Local energies for hard-core bosons on a graph of seven sites and eleven bonds

The bonds ⟨ij⟩ are 1–2, 1–3, 1–4, 1–5, 2–3, 2–6, 3–6, 4–5, 4–6, 5–6, 6–7. N bosons, at most one to a site, have H = Σ [V nᵢnⱼ − t(bᵢ†bⱼ + bⱼ†bᵢ)]. Enclose the lowest eigenvalue E₀ for
  (a) N = 3; t = 1 on 2–3, 4–5 and 2 elsewhere; V = −2 on 1–2, 1–3, 1–4, 1–5, 6–7 and 2 elsewhere
  (b) N = 3; t = 2 on 6–7, 3 on 2–6, 3–6, 4–6, 5–6 and 1 elsewhere; V = 4 on 2–6, 3–6, 4–6, 5–6, 6–7 and 1 elsewhere

Bounds are rounded outwards (lower ones down, upper ones up). Percentages come from the rounded numbers as printed.

(a) No off-diagonal element is positive, so by Perron–Frobenius some ground state is nonnegative and has every symmetry. Up to the site permutations (2 4 3 5) and (2 3), the amplitudes (with their weights) are ψ₁ on 1110000 (2), ψ₂ on 1101000 (4), ψ₃ on 1100010 (4), ψ₄ on 1100001 (4), ψ₅ on 1000011 (1), ψ₆ on 0111000 (4), ψ₇ on 0110010 (2), ψ₈ on 0110001 (2), ψ₉ on 0101010 (4), ψ₁₀ on 0101001 (4), ψ₁₁ on 0100011 (4). The weight w counts the configurations that share an amplitude. H is symmetric for the squared norm Σ wψ², and ⟨H⟩ = Σ wψ(Hψ)/Σ wψ². On the amplitudes, H acts as
  (Hψ)₁ = −2ψ₁ − 4ψ₃ − 4ψ₆
  (Hψ)₂ = −6ψ₂ − 4ψ₃ − 4ψ₆
  (Hψ)₃ = −2ψ₁ − 4ψ₂ − ψ₃ − 2ψ₄ − 2ψ₇ − 4ψ₉
  (Hψ)₄ = −2ψ₃ − 3ψ₄ − 2ψ₅ − 2ψ₈ − 4ψ₁₀
  (Hψ)₅ = −8ψ₄ − 2ψ₅ − 8ψ₁₁
  (Hψ)₆ = −2ψ₁ − 4ψ₂ + ψ₆ − 2ψ₇ − 4ψ₉
  (Hψ)₇ = −4ψ₃ − 4ψ₆ + 6ψ₇ − 2ψ₈
  (Hψ)₈ = −4ψ₄ − 2ψ₇ + 2ψ₈ − 4ψ₁₁
  (Hψ)₉ = −4ψ₃ − 4ψ₆ + 2ψ₉ − 2ψ₁₀
  (Hψ)₁₀ = −4ψ₄ − 2ψ₉ − 2ψ₁₀ − 4ψ₁₁
  (Hψ)₁₁ = −2ψ₅ − 2ψ₈ − 4ψ₁₀ − ψ₁₁
The row sums are −10, −14, −15, −13, −18, −11, −4, −8, −8, −12, −9, so E₀ ≥ −18 (Gershgorin).

For any positive ψ, the lowest level is a weighted average of the entry-by-entry ratios Hψ/ψ, as the overlap of ψ with that nonnegative ground state shows. So the least ratio is a lower bound (Barta), while ⟨H⟩ is an upper bound. ψ = (4, 6, 6, 5, 6, 4, 3, 3, 4, 4, 3) gives Hψ = (−48, −76, −70, −61, −76, −50, −28, −32, −40, −48, −37), with ratios of about −12, −12.67, −11.67, −12.2, −12.67, −12.5, −9.33, −10.67, −10, −12, −12.33. The least gives E₀ ≥ −38/3 ≥ −12.6667, and ⟨H⟩ = (−384 − 1824 − 1680 − 1220 − 456 − 800 − 168 − 192 − 640 − 768 − 444)/(32 + 144 + 144 + 100 + 36 + 64 + 18 + 18 + 64 + 64 + 36) = −536/45 ≤ −11.9111.

ψ = (7, 11, 10, 10, 14, 7, 5, 6, 6, 8, 7) gives Hψ = (−82, −134, −122, −122, −164, −85, −50, −66, −72, −96, −79), with ratios of about −11.71, −12.18, −12.2, −12.2, −11.71, −12.14, −10, −11, −12, −12, −11.29. The least gives E₀ ≥ −61/5 = −12.2, and ⟨H⟩ = (−1148 − 5896 − 4880 − 4880 − 2296 − 2380 − 500 − 792 − 1728 − 3072 − 2212)/(98 + 484 + 400 + 400 + 196 + 196 + 50 + 72 + 144 + 256 + 196) = −7446/623 ≤ −11.9518.

Hence −12.2 ≤ E₀ ≤ −11.9518, a gap of 3.1% of the trial energy's depth below the best unsymmetrized configuration (at −4). Numerically (uncertified) E₀ ≈ −11.9750, so the lower bound has 91% of the slack.

(b) Now
  (Hψ)₁ = 3ψ₁ − 6ψ₃ − 2ψ₆
  (Hψ)₂ = −6ψ₃ − 2ψ₆
  (Hψ)₃ = −3ψ₁ − 6ψ₂ + 4ψ₃ − 2ψ₄ − ψ₇ − 2ψ₉
  (Hψ)₄ = −2ψ₃ − 3ψ₅ − ψ₈ − 2ψ₁₀
  (Hψ)₅ = −12ψ₄ + 4ψ₅ − 4ψ₁₁
  (Hψ)₆ = −ψ₁ − 2ψ₂ − 3ψ₇ − 6ψ₉
  (Hψ)₇ = −2ψ₃ − 6ψ₆ + 9ψ₇ − 2ψ₈
  (Hψ)₈ = −2ψ₄ − 2ψ₇ + ψ₈ − 6ψ₁₁
  (Hψ)₉ = −2ψ₃ − 6ψ₆ + 6ψ₉ − 2ψ₁₀
  (Hψ)₁₀ = −2ψ₄ − 2ψ₉ − 2ψ₁₀ − 6ψ₁₁
  (Hψ)₁₁ = −ψ₅ − 3ψ₈ − 6ψ₁₀ + 7ψ₁₁
The row sums are −5, −8, −10, −8, −12, −12, −1, −9, −4, −12, −3, so E₀ ≥ −12.

ψ = (4, 5, 5, 5, 6, 6, 3, 4, 4, 6, 4) gives Hψ = (−30, −42, −43, −44, −52, −47, −27, −36, −34, −54, −26), with ratios of about −7.5, −8.4, −8.6, −8.8, −8.67, −7.83, −9, −9, −8.5, −9, −6.5. The least gives E₀ ≥ −9, and ⟨H⟩ = (−240 − 840 − 860 − 880 − 312 − 1128 − 162 − 288 − 544 − 1296 − 416)/(32 + 100 + 100 + 100 + 36 + 144 + 18 + 32 + 64 + 144 + 64) = −1161/139 ≤ −8.3525.

ψ = (10, 14, 14, 15, 18, 16, 9, 12, 11, 17, 10) gives Hψ = (−86, −116, −119, −128, −148, −131, −67, −96, −92, −146, −86), with ratios of about −8.6, −8.29, −8.5, −8.53, −8.22, −8.19, −7.44, −8, −8.36, −8.59, −8.6. The least gives E₀ ≥ −43/5 = −8.6, and ⟨H⟩ = (−1720 − 6496 − 6664 − 7680 − 2664 − 8384 − 1206 − 2304 − 4048 − 9928 − 3440)/(200 + 784 + 784 + 900 + 324 + 1024 + 162 + 288 + 484 + 1156 + 400) ≤ −8.3821.

Hence −8.6 ≤ E₀ ≤ −8.3821, a gap of 2.6% of the trial energy's depth below the best unsymmetrized configuration (at 0). Numerically E₀ ≈ −8.3913, so the lower bound has 96% of the slack.